The lowest P° level of three bosons on a centre of charge 10, by projecting the repulsion

Three identical spinless bosons of unit mass and charge −1 move around a fixed charge Z = 10. In the continuum and in atomic units, H = Σᵢ(pᵢ²/2 − 10/rᵢ) + Σᵢ<ⱼ 1/rᵢⱼ. The sector P° has L = 1 and odd parity, with multiplets at E₁ ≤ E₂ ≤ …. Enclose E₁.

Bounds and ranges are rounded outwards (lower ends down, upper ends up), with the blocks' levels rounded down. The shares kept and each step's gap come from the printed numbers.

Without repulsion the orbitals lie at −50/n², and P° begins with 1s²2p at −112.5; 1s²3p at −105.556. So E₁ ≥ −112.5. As Z → ∞ the lowest level becomes 1s²2p. The hydrogenic Slater integrals of 1s²2p, in units of Z, are F⁰ = 5/8 for 1s²; F⁰ = 59/243, G¹ = 112/2187 for 1s2p.

For a projector P on pair functions, Cauchy–Schwarz gives 1/r₁₂ ≥ P(P r₁₂ P)⁻¹P (Bazley). With a single function this replaces ⟨1/r₁₂⟩ by 1/⟨r₁₂⟩. At Z = 10 the three pairs of 1s²2p P° are:
pair | number | ⟨1/r₁₂⟩ | ⟨r₁₂⟩ | share kept
1s² S | 1 | F⁰ = 6.250 | 0.2188 | 73%
1s2p P° | 2 | F⁰ + G¹/3 = 2.599 | 0.5108 | 75%
Summed over pairs, that keeps 8.49 of a repulsion of 11.4.

Let P cover all pairs from 1s, 2p, so that a boson outside this set feels no repulsion. Lower all omitted orbitals of each l to the first of them, written for instance ≥3p (Fox). This comparison Hamiltonian splits into blocks. The inner block, with all three in the set, has two states, starting at −103.997. The others have infinitely degenerate levels. Here are the lowest few, one for each symmetry of the core, which is named by its largest component:
1s² S + ≥3p: −95.412 − 50/9 ≥ −100.968
1s2p P° + ≥2s: −60.543 − 50/4 ≥ −73.043
No such block undercuts −103.997, so E₁ ≥ −103.997.

Next we add hydrogenic shells or compact orbitals r^(l+j) exp(−20r), j = 0, 1, …, whose one-boson levels are also replaced by lower bounds. Compact (1,1) means one s and one p in all. At each step E₁ lies above the lesser of the two block columns, and below full CI in the same orbitals, all verified in interval arithmetic. Gaps are relative to 10.708, the best CI energy's rise above −112.5, and times leave out the integrals and the other moves.
step | added | states | inner block's lowest level | lowest other block | CI | gap | seconds | other moves tried, and their gaps
1 | 1s, 2p | 2 | −103.997 | S + ≥3p at −100.968 | −101.054 | 27% | 0.02 | –
2 | compact (1,1) | 12 | −102.863 | S + ≥3p at −99.932 | −101.166 | 16% | <0.01 | 3p: 23%
3 | compact (2,2,1) | 51 | −102.431 | S + ≥3p at −99.676 | −101.336 | 10% | 0.01 | 3p: 11%
4 | 3p | 84 | −102.305 | S + ≥4p at −97.244 | −101.650 | 6.1% | 0.01 | compact (3,3,2,1): 6.9%; 3d: 10%
5 | compact (3,3,2,1) | 241 | −102.107 | S + ≥4p at −97.172 | −101.713 | 3.7% | 0.05 | 4p: 5.5%; 3d: 6.0%
6 | compact (5,4,3,2) | 606 | −102.009 | S + ≥4p at −97.140 | −101.749 | 2.4% | 0.05 | 4p: 3.2%; 3d: 3.6%
7 | compact (7,6,5,4,3) | 2504 | −101.912 | S + ≥4p at −97.107 | −101.783 | 1.2% | 0.1 | 4p: 2.1%; 3d: 2.4%
8 | 4p | 2829 | −101.907 | S + ≥5p at −95.982 | −101.790 | 1.1% | 0.2 | 3d: 1.2%
9 | 5p | 3186 | −101.905 | S + ≥6p at −95.371 | −101.792 | 1.1% | 0.2 | 3d: 1.1%
Thus −101.905 ≤ E₁ ≤ −101.792, from step 9.

These diagnostics are uncertified, and use unrounded values. The last CI state's repulsion of 9.98 comes mainly from the pair symmetries below. The fourth column is the share that the projection misses in each step's own CI state. The last is how far the lowest inner level, whichever state that then is, falls if this symmetry's repulsion is dropped.
symmetry | pairs | repulsion | missed at steps 1–9 | fall
S | 1.00 | 5.94 | 27%, 6.5%, 3.2%, 3.2%, 2.3%, 1.8%, 1.3%, 1.3%, 1.2% | 6.02
P° | 2.00 | 4.03 | 25%, 15%, 7.1%, 4.4%, 2.1%, 1.3%, 0.59%, 0.58%, 0.58% | 4.58
In all 0.098 is missed, 76% of it in S pairs, against a last gap of 0.113. Traces aside, the CI state (in brackets, the inner block's) has 1.999 (2.000) s and 1.000 (1.000) p bosons, and in unscreened orbitals it includes 92.9% (93.0%) 1s²2p, 5.5% (5.2%) 1s²3p and 0.56% (0.51%) 1s²4p.

The P° continuum starts at the lowest S level of two bosons, which a separate calculation puts in [−93.91, −93.90]. So E₁ is bound by 7.88 to 8.01. With the inner block's next level in place of its lowest, the lower bound on E₂ first clears −101.792 at step 1, with −100.968, and reaches −97.541 at step 9, which proves E₂ − E₁ ≥ 4.251.

Beyond first order, Δ = E₁ + (9/8)Z² − 1.14474Z lies in [−0.853, −0.739]. Projection and CI at other charges give:
Z = 6 (1s, 2p–4p, 3d + 25 compact): E₁ in [−34.422, −34.364], Δ in [−0.791, −0.732]
Z = 18 (1s, 2p–5p + 25 compact): E₁ in [−344.856, −344.638], Δ in [−0.962, −0.743]